Bound states of a network with five attractive vertices and four leads

The wires are DG, GJ, IJ of length 1; AB, EF, HI of length 2; AD, BC, CE, CF, FH of length 3. Half-infinite leads start at B, C, F and G. A continuous ψ has the energy ∫ψ′² + Σαψ(vertex)², with α = −1 at H and I; α = −1/2 at A, D and F; α = 0 at B, C and G; α = 1 at J; α = 2 at E. Count the levels λ = −κ² below the continuum, and bound them.

Bounds on λ and κ are rounded outwards (lower ones down, upper ones up), and for the supersolution κ coth κℓ is rounded down and κ/sinh κℓ up. Percentages and factors come from the printed bounds, and are rounded up.

For given vertex values, named after the vertices, the least energy is approached with ψ linear on the wires and nearly constant on the leads:

A²/3 + 5B²/6 + C² + 5D²/6 + 17E²/6 + 2F²/3 + 2G² − H²/6 + I²/2 + 3J² − AB − 2AD/3 − 2BC/3 − 2CE/3 − 2CF/3 − 2DG − EF − 2FH/3 − 2GJ − HI − 2IJ
= (1/3)(A − 3B/2 − D)² + (1/12)(B − 4C − 6D)² − (5/2)(D + 4C/5 + 2G/5)² + (17/6)(E − 2C/17 − 3F/17)² + (313/255)(C − 100F/313 + 204G/313)² + (851/1878)(F + 480G/851 − 626H/851)² + (1476/851)(G + 40H/369 − 851J/1476)² − (319/738)(H + 369I/319 − 80J/319)² + (344/319)(I − 359J/344)² + (439/344)J².

With two negative squares, there are exactly two negative levels.

Cutting every wire at its midpoint lowers all levels, and forcing ψ = 0 at a vertex's neighbours raises the lowest. Either way, each attractive vertex is left at the centre of a star, whose κ solves one equation.

vertex | cut star | pinned star
A | κ[tanh(κ) + tanh(3κ/2)] = 1/2, κ ≤ 0.475 | unbound: Σ1/ℓ = 5/6 ≥ 1/2
D | κ[tanh(κ/2) + tanh(3κ/2)] = 1/2, κ ≤ 0.538 | unbound: Σ1/ℓ = 4/3 ≥ 1/2
F | κ[1 + tanh(κ) + 2 tanh(3κ/2)] = 1/2, κ ≤ 0.254 | unbound: Σ1/ℓ = 7/6 ≥ 1/2
H | κ[tanh(κ) + tanh(3κ/2)] = 1, κ ≤ 0.714 | κ[coth(2κ) + coth(3κ)] = 1, κ ≥ 0.323
I | κ[tanh(κ/2) + tanh(κ)] = 1, κ ≤ 0.888 | unbound: Σ1/ℓ = 3/2 ≥ 1

So −0.789 ≤ λ₁ ≤ −0.104.

For given vertex values, the least energy plus κ²∫ψ² is a quadratic form. Its matrix Q has the diagonal α + κ×(leads) + Σκ coth κℓ and the off-diagonals −κ/sinh κℓ. At κ = 0.6, (κ coth κℓ, κ/sinh κℓ) is (1.117, 0.943) for ℓ = 1; (0.719, 0.398) for ℓ = 2; (0.633, 0.204) for ℓ = 3. Rounded down and applied to (2, 1, 1, 3, 1, 3, 3, 21, 17, 6), Q gives

A: 0.852×2 − 0.398×1 − 0.204×3 = 0.694
B: 1.952×1 − 0.398×2 − 0.204×1 = 0.952
C: 2.499×1 − 0.204×(1 + 1 + 3) = 1.479
D: 1.250×3 − 0.204×2 − 0.943×3 = 0.513
E: 3.352×1 − 0.204×1 − 0.398×3 = 1.954
F: 2.085×3 − 0.204×(1 + 21) − 0.398×1 = 1.369
G: 2.834×3 − 0.943×(3 + 6) = 0.015
H: 0.352×21 − 0.204×3 − 0.398×17 = 0.014
I: 0.836×17 − 0.398×21 − 0.943×6 = 0.196
J: 3.234×6 − 0.943×(3 + 17) = 0.544

Such a positive vector with no negative row (a supersolution) makes Q positive semidefinite, so λ₁ ≥ −0.36. In general Q has one negative pivot for each level below −κ². Take the pivots from A to J.

At κ = 0.59 they are 0.838, 1.74, 2.44, 1.18, 3.32, 1.98, 2.06, 0.317, 0.320, 0.0099, and at 0.589 the negative one is J's −0.031, so −0.3481 ≤ λ₁ ≤ −0.3469.
At κ = 0.25 they are 0.435, 0.655, 1.29, 0.511, 2.86, 0.897, 0.365, −0.171, 1.91, 0.081, and at 0.249 the negative ones are H's −0.17 and J's −0.024, so −0.06250 ≤ λ₂ ≤ −0.06200.

Against those upper bounds, κ² of the deepest cut stars overstates the binding energies by at most a factor of 2.3 and a factor of 8.3, and the supersolution, with κ set just above the numerical ground state's, overstates the first by at most 3.8%.